Error bounds on the spatial extent of hydrogen peroxide

Hydrogen peroxide, HOOH, is a chain H–O–O–H with dihedral angle τ (0° is cis), with its middle bond along z. It has O–H = 0.97 Å, O–O = 1.44 Å, ∠HOO = 100° and τ = 121°. Ĥ is the Coulomb Hamiltonian of 14 electrons (4 more are frozen) in 10 orbitals: 2a² 2b² 3b² 3a² 4a² 5a² 4b² of Hartree–Fock (RHF) in cc-pVDZ, and the 3 virtual combinations closest to the STO-3G space. Its rounded integrals define a finite-basis problem, not the continuum one. Energies are in mEh, with totals counted from E(RHF) = −150.784 Eh. The Fock levels are 2a −1472 (87% on O), 2b −1204 (82% on O), 3b −706 (85% on O), 3a −699 (80% on O), 4a −603 (99% on O), 5a −513 (96% on O), 4b −469 (98% on O), 5b 361 (98% on O), 6a 529 (62% on H) and 6b 552 (63% on H). Percentages are uncertified weights of orbitals on sets of like atoms and, below, of vectors in excitations i → a of the RHF determinant (only the largest are listed).

ψ is the lowest of 2500 ¹A states (in C₂), and A is the spatial extent, Σr² over the 14 active electrons, about the centre of nuclear charge (in a₀²). Operators are projected on these states. Atomic orbitals are the valence STO-3G functions, projected on the active orbitals and Löwdin-orthogonalized. Enclose ⟨A⟩ in ψ from the means E, a and standard deviations σ, Δ of Ĥ, A in trial states φ: configuration interaction truncated by excitation rank. A sharp floor under the second level may be used. Bounds are rounded outwards. Widths are taken from the printed bounds; other table entries, intermediate steps and diagnostics use unrounded values.

As an exception, ratios quoted in the text come from the printed numbers. Bounds on sin θ are rounded up, and the worst-case cos θ down.

The one-electron matrix of A has the rounded eigenvalues 1.61, 1.83, 3.27, 3.4, 3.86, 3.99, 5.19, 5.37, 8.84, 8.87. Filling the unrounded ones from either end with 7 pairs gives A₋ = 46.2 ≤ A ≤ A₊ = 79.1. Shell by shell, RHF gives 2×2.854 (2a) + 2×4.437 (2b) + 2×4.299 (3b) + 2×4.316 (3a) + 2×4.236 (4a) + 2×4.414 (5a) + 2×4.147 (4b) ≈ 57.41. The determinant's Δ² = 2×1.96² (3a → 6a) + 2×1.85² (3b → 6b) + 2×1.67² (2b → 5b) + 2×1.24² (2b → 6b) + 2×0.961² (2a → 6a) + 2×0.953² (5a → 6a) + … ≈ 5.31², and its σ² = 426² is 7.7% 4a² → 5b², 6.2% 3b 3a → 6a 6b and 4.7% 2a² → 5b². The second ¹A level (89% 4b → 5b), rounded down, is β = 190. A verified Cholesky factorization of Ĥ − β plus a rank-one term proves that only ψ lies below it (this step needs the whole matrix, and is not timed below).

Write ψ = φ cos θ + χ sin θ, with χ ⊥ φ. Any admixture of levels above β adds to the spread of φ's energy, so (Temple, Eckart) tan θ ≤ σ/(β − E), which for CISD is 109.0/(190 + 95.8): at worst, sin θ = 0.3564 and cos θ = 0.9343. If B ⪰ 0 has mean b in φ, Cauchy–Schwarz gives ⟨B⟩ ≥ ⟨ψ|B|φ⟩²/b ≥ (b cos θ − Δ sin θ)²/b for a positive bracket (Weinhold). Here a = 57.58 and Δ = 4.893. For B = A − 46.2 the bracket is 11.38×0.9343 − 4.893×0.3564 = 8.89, so ⟨A⟩ ≥ 46.2 + 8.89²/11.38 ≈ 53.1. For B = 79.1 − A the bracket is 21.52×0.9343 − 4.893×0.3564 = 18.36, so ⟨A⟩ ≤ 79.1 − 18.36²/21.52 ≈ 63.5.

The same steps for each trial state, with the milliseconds taken to find it, give:
φ | dimension | ms | E | σ | a | Δ | sin θ ≤ | lower | upper
RHF | 1 | <0.1 | 0.0 | 426 | 57.41 | 5.31 | 0.914 | A₋ | 78.4
CISD | 132 | 1 | −95.8 | 109 | 57.58 | 4.89 | 0.357 | 53.1 | 63.5
CISDT | 596 | 19 | −96.4 | 102 | 57.60 | 4.88 | 0.335 | 53.4 | 63.0
CISDTQ | 1514 | 390 | −99.5 | 13.5 | 57.62 | 4.86 | 0.0467 | 57.14 | 58.12
CISDTQ5 | 2246 | 1000 | −99.5 | 11.4 | 57.62 | 4.86 | 0.0394 | 57.22 | 58.04

Every interval contains the RHF value, 57.406, so the direction of the correlation shift is not decided. The width at CISDTQ5 is 3.8 times 0.214, the distance from RHF's 57.406 to the uncertified true 57.620.

Diagonalization (uncertified) gives E₀ = −99.56 and ⟨A⟩ = 57.620, and locates the slack. For some of the trial states, the table compares the bound on sin θ that an exact E₀ would allow with the true value, and then shows what the error χ is made of and how much it changes ⟨A⟩:
φ | E − E₀ | Eckart's √((E − E₀)/(β − E₀)) | true sin θ | χ | cosine of χ and (A − a)φ | linear term, sin 2θ ⟨χ, Aφ⟩ | ⟨A⟩ − a
CISD | 3.8 | 0.12 | 0.038 | 72% quadruples | 0.090 | 0.033 | 0.037
CISDT | 3.2 | 0.11 | 0.033 | 92% quadruples | 0.037 | 0.012 | 0.017
CISDTQ | 0.040 | 0.012 | 0.0030 | 61% 6-fold excitations | 0.033 | 0.00096 | 0.0010
CISDTQ5 | 0.026 | 0.0096 | 0.0024 | 98% 6-fold excitations | 0.0087 | 0.00020 | 0.00025

At CISDT, the bound on sin θ is 10 times the truth: it allows for an error only 290 above E₀, while the root-mean-square excitation is 3060. For CISDT, (A − a)φ is 92% singles and χ mainly quadruples, and taking the two as parallel overstates the linear term 27-fold.

With CISDTQ5's sin θ ≤ 0.0394, other observables are bounded too:
observable | range | RHF | a | Δ | lower | upper
occupation of 5b, the number of electrons in that orbital | [0, 2] | 0 | 0.068 | 0.350 | 0.043 | 0.099
double occupancy of H, n↑n↓ in its atomic 1s orbital, averaged over the 2 such atoms | [0, 1] | 0.133 | 0.100 | 0.211 | 0.083 | 0.118

Varying O–O, with new orbitals, CISDTQ5 gives:
O–O | β − E | σ | sin θ ≤ | range | a | Δ | lower | upper
1.30 Å | 418 | 9.47 | 0.0227 | [41.6, 73.3] | 52.80 | 4.66 | 52.58 | 53.03
1.44 Å | 290 | 11.4 | 0.0394 | [46.2, 79.1] | 57.62 | 4.86 | 57.22 | 58.04
1.70 Å | 154 | 15.5 | 0.101 | [55.9, 91.1] | 67.7 | 5.26 | 66.5 | 69.0
1.90 Å | 97 | 18.6 | 0.189 | [64.4, 101.5] | 76.5 | 5.57 | 74.0 | 79.5
2.30 Å | 42 | 23.6 | 0.494 | [84.2, 125.3] | 97.3 | 6.20 | 89.4 | 109.1

So ⟨A⟩ rises at each step from 1.30 Å to 2.30 Å.